The best shape of cluster for the attractive Hubbard model on the triangular lattice at n = 1/3

Spin-½ electrons move on an infinite two-dimensional lattice. The bond vectors, in the lattice basis, are (1,0), (0,1), (1,1). Each site has six bonds.

  H = −Σ_bonds t T_ij + Σ_sites U d_i,

with T_ij = Σ_σ (c†_iσ c_jσ + h.c.), n_i = n_i↑ + n_i↓ and d_i = n_i↑ n_i↓. Here t = 1 and U = −1. There are n = 1/3 electrons per site, and e is the ground-state energy per site.

Which of these clusters of seven sites gives the highest lower bound on e? Sites are named by position, so 10 is the site at (1,0).
  (a) 00 01 02 10 21 22 31
  (b) 01 02 03 10 11 13 22
  (c) 00 01 02 10 12 20 21
  (d) 00 01 02 10 11 13 23
  (e) 00 01 02 03 10 11 13
  (f) 00 01 02 10 11 21 32
  (g) 00 01 02 10 11 12 21
  (h) 00 01 02 10 11 12 22
  (i) 00 01 10 11 12 21 22

Bounds are rounded outwards (lower ones down, upper ones up). Gaps come from the printed numbers.

Averaging a ground state over the lattice's symmetries keeps its energy and gives equivalent terms equal means. So if a cluster operator h has the same total coefficient, for each type of term, as one cell of H − μ Σ n_i, then e − (1/3)μ = ⟨h⟩, which is at least the lowest level λ of h over all sectors of particle number and Sᶻ. Each bound has its own best μ, and a cluster's means refer to a mixture of the lowest states of h with the right density. A cell has three bonds, so with the sites numbered as listed, equal weights are:
cluster | bonds | shape | weight of a bond | of a site
(a) | 12 14 23 45 56 57 | tree | 1/2 | 1/7
(b) | 12 15 23 26 36 45 57 | triangle, four dangling sites | 3/7 | 1/7
(c) | 12 14 23 25 35 46 47 67 | two triangles | 3/8 | 1/7
(d) | 12 14 15 23 25 36 45 67 | two triangles, three dangling sites | 3/8 | 1/7
(e) | 12 15 16 23 26 34 37 47 56 | three triangles | 1/3 | 1/7
(f) | 12 14 15 23 25 45 46 56 67 | three triangles, two dangling sites | 1/3 | 1/7
(g) | 12 14 15 23 25 26 36 45 47 56 57 | five triangles | 3/11 | 1/7
(h) | 12 14 15 23 25 26 36 45 56 57 67 | five triangles | 3/11 | 1/7
(i) | 12 13 14 24 25 34 36 45 46 47 57 67 | six triangles | 1/4 | 1/7

Upper bounds come from trial states. Uncorrelated sites, filled at random so as to minimize just the on-site terms, have energy −1/6. A Hartree–Fock state with no appreciable local spins and about equal densities on all sites gives e ≤ −1.4809. Separate strips holding 5/6 of the bonds, in matrix-product states of bond dimension 50, give e ≤ −1.3266. A gap is the distance from a lower bound to −1.4809, relative to the energy −1/6 + 1.4809 ≈ 1.3142 gained over the uncorrelated sites.

Each bound is at its best μ. N lists the particle numbers in one optimal mixture, with uncertified probabilities.
cluster | equal weights | optimized weights | gap | N | seconds
(a) | −2.2109 | −1.9830 | 38% | 2 (0.751), 3 (0.165), 4 (0.084) | 1
(b) | −2.2112 | −1.9691 | 37% | 2 (0.820), 3 (0.029), 4 (0.148), others (0.003) | 1
(c) | −2.0429 | −1.9672 | 37% | 2 (0.837), 4 (0.156), others (0.007) | 0.9
(d) | −2.2243 | −1.9704 | 37% | 2 (0.74), 3 (0.18), 4 (0.08) | 0.9
(e) | −2.0682 | −1.9497 | 36% | 2 (0.772), 3 (0.127), 4 (0.097), others (0.004) | 1
(f) | −2.1948 | −1.9373 | 35% | 2 (0.731), 3 (0.204), 4 (0.065) | 0.9
(g) | −2.0336 | −1.8894 | 31% | 2 (0.78), 3 (0.11), 4 (0.11) | 1
(h) | −2.0340 | −1.8820 | 31% | 2 (0.81), 3 (0.04), 4 (0.15) | 1
(i) | −1.9470 | −1.8567 | 29% | 2 (0.855), 3 (0.028), 4 (0.072), 5 (0.023), 6 (0.020), others (0.002) | 1

Cluster (i) is best either way. Reweighting helps (f) most, by 0.2575.

The weights of (a), at μ = −5.1, round to
  h = −0.61 T_12 − 0.75 T_14 − 0.33 T_23 − 0.74 T_45 − 0.57(T_56 + T_57)/2 − 0.27 d_1 − 0.12 d_2 + 0.05 d_3 − 0.33 d_4 − 0.29 d_5 − 0.04(d_6 + d_7)/2 + 1.23 n_1 + 0.8 n_2 + 0.21 n_3 + 1.36 n_4 + 1.19 n_5 + 0.31(n_6 + n_7)/2.
With 0, 1, 2, … electrons the lowest levels are about 0.00, −0.13, −0.282, −0.284, −0.286, −0.14, 0.0002, 0.28, 0.55, 1.31, 2.04, 3.47, 4.83, 7.07, 9.20. The proved minimum gives e ≥ −0.2865 − 5.1 × 1/3 = −1.9865. A separate certificate, not shown, has less rounded coefficients, and its own minimum over all particle numbers gives −1.9830.

The weights of (h), at μ = −2.93, round to
  h = −0.29 T_12 − 0.1 T_14 − 0.22 T_15 − 0.34 T_23 − 0.34 T_25 − 0.04 T_26 − 0.28 T_36 − 0.46 T_45 − 0.39 T_56 − 0.36 T_57 − 0.18 T_67 − 0.03 d_1 − 0.24 d_2 + 0.02 d_3 − 0.57 d_5 − 0.18 d_6 + 0.17 n_1 + 0.54 n_2 + 0.22 n_3 + 0.17 n_4 + 1.29 n_5 + 0.42 n_6 + 0.12 n_7.
The levels are about 0.00, −0.44, −0.906, −0.905, −0.904, −0.903, −0.903, −0.68, −0.46, 0.08, 0.56, 1.30, 2.00, 3.57, 4.86. The proved minimum gives e ≥ −0.9058 − 2.93 × 1/3 ≥ −1.8825. A separate certificate with less rounded coefficients gives −1.8820.

For (i), at μ = −2.38, h is the sum over rows of the coefficient times the average of the operators.
operators | equal share | mean at equal shares (uncertified) | optimized coefficient, rounded
T_ij, total −3:
  T_12, T_13, T_25, T_36, T_57, T_67 | 1/2 | 0.51 | 0
  T_14, T_24, T_34, T_45, T_46, T_47 | 1/2 | 0.76 | −3
d_i, total −1:
  d_1, d_2, d_3, d_5, d_6, d_7 | 6/7 | 0.03 | 0
  d_4 | 1/7 | 0.11 | −1
n_i, total 2.38:
  n_1, n_2, n_3, n_5, n_6, n_7 | 6/7 | 0.28 | 0
  n_4 | 1/7 | 0.64 | 2.38
The levels are about 0.00, −0.52, −1.063, −1.063, −1.063, −1.063, −1.063, −1.063, −1.063, −1.063, −1.063, −1.063, −1.063, 1.66, 3.76. The proved minimum gives e ≥ −1.0634 − 2.38 × 1/3 ≥ −1.8568. Keeping more decimals of the minimum gives −1.8567. Equal weights let ⟨n_4⟩ exceed ⟨n_1⟩ by 0.36, and the optimum brings both to about 0.33.

The gap 0.3758 of (i) splits among the terms of H by the difference of their uncertified means:
term | coefficient per site | mean in the bound | in the best trial state | part of the gap
T_ij | −3 | 0.6075 | 0.4844 | 0.369
d_i | −1 | 0.0343 | 0.0278 | 0.007

Two shapes can share H, each adding its own λ. Pairing (i) with (a), (b), (c), (d), (e), (f), (g) or (h) gains nothing at this precision.

Result: −1.8567 ≤ e ≤ −1.4809, a gap of 29%. The lower bound comes from cluster (i), as worked above.

With U set to zero, the optimized bounds become (a) −1.9525, (b) −1.9387, (c) −1.9367, (d) −1.9398, (e) −1.9191, (f) −1.9066, (g) −1.8583, (h) −1.8507 and (i) −1.8258, so the lead is unchanged.